Rydberg blockade on an 8-site fragment of the body-centred cubic lattice, at detuning Δ = −1

Among 8 atoms, the blockaded pairs are 1–3, 1–4, 2–3, 2–4, 3–5, 3–6, 3–7, 4–7, 5–8, 6–8, 7–8. No such pair may be doubly excited. In units of half the Rabi frequency, H = −Σ σˣᵢ − Δk on the allowed configurations, where k counts excited atoms and Δ = −1. Bound the lowest energy E₀.

Bounds, including those on Hψ/ψ, ⟨k⟩ and the cliques' levels, are rounded outwards (lower ones down, upper ones up). Widths come from the printed bounds.

Keeping the blockade only inside the cliques {1,3}, {2,4}, {5}, {6,8}, {7} enlarges the space, which can only lower the energy. Each clique is then a superatom whose drive grows as √size, with lowest level −(−1 + √(1 + 4×2))/2 = −1 and −(−1 + √(1 + 4×1))/2 > −0.619, so E₀ ≥ −3×1 − 2×0.619 = −4.238.

Off-diagonal elements are ≤ 0, so E₀ ≥ min Hψ/ψ for any ψ > 0 (Barta). The N(k) configurations with k excitations leave at most F(k) atoms free to be excited. Take ψ = 0.54ᵏ. Then Hψ/ψ (last column) is lowest for an excited set that leaves the most free:
k | N | such a set | its free atoms | F | −k/0.54 + k − 0.54F ≥
0 | 1 | {} | {1…8} | 8 | −4.32
1 | 8 | {1} | {2,5,6,7,8} | 5 | −3.56
2 | 17 | {1,2} | {5,6,7,8} | 4 | −3.87
3 | 13 | {1,2,5} | {6,7} | 2 | −3.64
4 | 5 | {1,2,5,6} | {7} | 1 | −3.95
5 | 1 | {1,2,5,6,7} | {} | 0 | −4.26
So this ψ gives E₀ ≥ −4.32. From above, ψ = 0.45ᵏ weights the rows by N×0.2025ᵏ ≈ 1, 1.62, 0.697, 0.108, 0.00841, 0.000341. The unrounded weights give ⟨k⟩ ≥ 0.982, so E₀ ≤ −(−1 + 2/0.45)⟨k⟩ ≤ −3.38.

Now let ψ be any function of k. Barta gives E₀ ≥ −3.81 if every ratio r(k) = ψ(k+1)/ψ(k) has F(k)r(k) ≤ 3.81 + k − k/r(k−1). Rounding each down:
  r(0) = 3.81/8 → 0.476
  r(1) = (3.81 + 1 − 1/0.476)/5 → 0.541
  r(2) = (3.81 + 2 − 2/0.541)/4 → 0.528
  r(3) = (3.81 + 3 − 3/0.528)/2 → 0.564
  r(4) = (3.81 + 4 − 4/0.564)/1 → 0.717
and finally 3.81 + 5 − 5/0.717 ≈ 1.8 ≥ 0. This is a tridiagonal eigenproblem with squared off-diagonals (k+1)F(k) = 8, 10, 12, 8, 5. Rayleigh's upper bound replaces F(k) by its mean (k+1)N(k+1)/N(k), giving 8, 2²×17/8 ≈ 8.50, 3²×13/17 ≈ 6.88, 4²×5/13 ≈ 6.15, 5²×1/5 ≈ 5.00.

Or each excited atom brings its own factor:
atoms | neighbours | factor | true occupation ≈
1, 2, 5, 6 | 1: {3,4} | 0.55 | 0.20
4, 8 | 4: {1,2,7} | 0.43 | 0.07
7 | 7: {3,4,8} | 0.55 | 0.17
3 | 3: {1,2,5,6,7} | 0.43 | 0.03
Of the 45 configurations, none is worse than the first of these three:
  {1,2,5,6,7} excited, none free: 5 − 5/0.55 ≥ −4.091
  none excited, all free: −5×0.55 − 3×0.43 ≥ −4.040
  {3,4,8} excited, none free: 3 − 3/0.43 ≥ −3.977
So E₀ ≥ −4.091, against −4.32 with one factor.

Barta's and Rayleigh's bounds, each optimized separately, with parameters counted after symmetry and widths relative to the 3.47355 that driving provably gains:
  ψ(k), from the two tridiagonal eigenvalues (5 parameters): [−3.8052, −3.4009], 12%
  a factor per excited atom (4 parameters): [−4.0427, −3.4639], 17%
  × a function of k (8 parameters): [−3.6185, −3.4691], 4.3%
  × a factor per free atom (12 parameters): [−3.4837, −3.4734], 0.30%
  × second-neighbour pair factors (16 parameters): [−3.47393, −3.47355], 0.011%
  eigenvector (all 45 configurations): [−3.47356, −3.47355]

Eigenvectors also give E₀ ≥ −3.2098 at Δ = −1.25 and −3.7821 at −0.75. By concavity in Δ, the ground state's ⟨k⟩ lies between 4(3.47355 − 3.2098) = 1.055 and 4(3.7821 − 3.47355) = 1.2342.